7 repelling beads joined by 9 springs

Classical beads a to g move in three dimensions. Each of the springs ab, ae, bc, bd, bf, cd, ce, cf, cg has the energy r²/2, and each of the 21 pairs of beads adds 1/r, r being their distance. Springs can cross. Enclose the lowest energy E₀.

Bounds are rounded outwards (lower ones down, upper ones up), the best c down, and energies in other dimensions up. Gaps come from the printed bounds.

For any w > 0, 1/r ≥ m(w) − wr²/2 with m = (3/2)w^(1/3), and equality at w = 1/r³. Giving each pair a weight w leaves Σ m(w) plus a quadratic form in the positions, with the matrix Ω = L − L(w), where L is the springs' graph Laplacian and L(w) that of the weights. So Ω ⪰ 0 proves E₀ ≥ Σ m(w).

Equal weights. The degrees are 2, 4, 5, 2, 2, 2, 1, and det(λ − L) = λ(λ − 2)(λ⁵ − 16λ⁴ + 92λ³ − 232λ² + 254λ − 98). Its lowest nonzero root, 0.9099, must cover the eigenvalue 7w of L(w), so w = 0.1299 (rounded down) and E₀ ≥ 15.95.

Paths. There are 9, 11, 1 pairs at graph distances D = 1, 2, 3. Try w = c/D³. By Cauchy–Schwarz a pair's r² is at most D times the sum of r² along a shortest path, so it loads each spring there by c/D², shared equally among such paths. The loads, divided by c, are
cg: 1 + 4/4 + 1/9 = 2.1111
ce: 1 + 4/4 + (1/2)/9 = 2.0556
ab: 1 + 3/4 + (1/2)/9 = 1.8056
cd cf: 1 + (5/2)/4 = 1.625
bc: 1 + 2/4 + (1/2)/9 = 1.5556
bd bf: 1 + (3/2)/4 = 1.375
ae: 1 + 1/4 + (1/2)/9 = 1.3056
Loads up to 1 keep Ω ⪰ 0, so c ≈ 0.4737. The unrounded c gives m ≈ 1.1693, 0.5846, 0.3898 and E₀ ≥ 17.34. Testing Ω directly allows c = 0.5914, for 18.67.

Free weights. E is convex in the Gram matrix of the beads, so its minimum in 6 dimensions is easy to find, and its unrounded distances give the best w, here rounded down.
pairs | D | r | w | m
ab | 1 | 1.277 | 0.479 | 1.17364
ae | 1 | 1.116 | 0.72 | 1.34442
bc | 1 | 1.097 | 0.756 | 1.36647
bd bf | 1 | 1.117 | 0.717 | 1.34255
cd cf | 1 | 1.211 | 0.563 | 1.23859
ce | 1 | 1.381 | 0.38 | 1.08647
cg | 1 | 1.347 | 0.408 | 1.11253
ac | 2 | 1.858 | 0.156 | 0.80748
ad af | 2 | 2.139 | 0.102 | 0.70085
be | 2 | 1.589 | 0.249 | 0.94368
bg | 2 | 2.435 | 0.0692 | 0.61583
de ef | 2 | 2.143 | 0.101 | 0.69855
df | 2 | 1.685 | 0.208 | 0.88875
dg fg | 2 | 2.174 | 0.0972 | 0.68968
eg | 2 | 2.251 | 0.0876 | 0.66618
ag | 3 | 3.084 | 0.0341 | 0.48642
Ω has the diagonal 0.407, 1.013, 2.174, 0.212, 0.361, 0.212, 0.207, and exact elimination finds only the positive pivots 0.407, 0.346, 2.11, 0.003, 0.002, 0.001. So E₀ ≥ 19.8323. Weights of 14 digits (<0.01 s) give 19.841968, and with the best of 150 descents in 3D,
19.841968 ≤ E₀ ≤ 19.841969.

Relative to the upper bound, the gap is 20% with equal weights, 13% with paths, 5.9% with the best c and under 0.0001% with free weights. The relaxed optimum spans 3 dimensions (numerically), with Σx² = 5.56, 3.07, 1.42 along its principal axes. The best energies found in 1D (24.7830) and in 2D (20.3456) obey the same bound.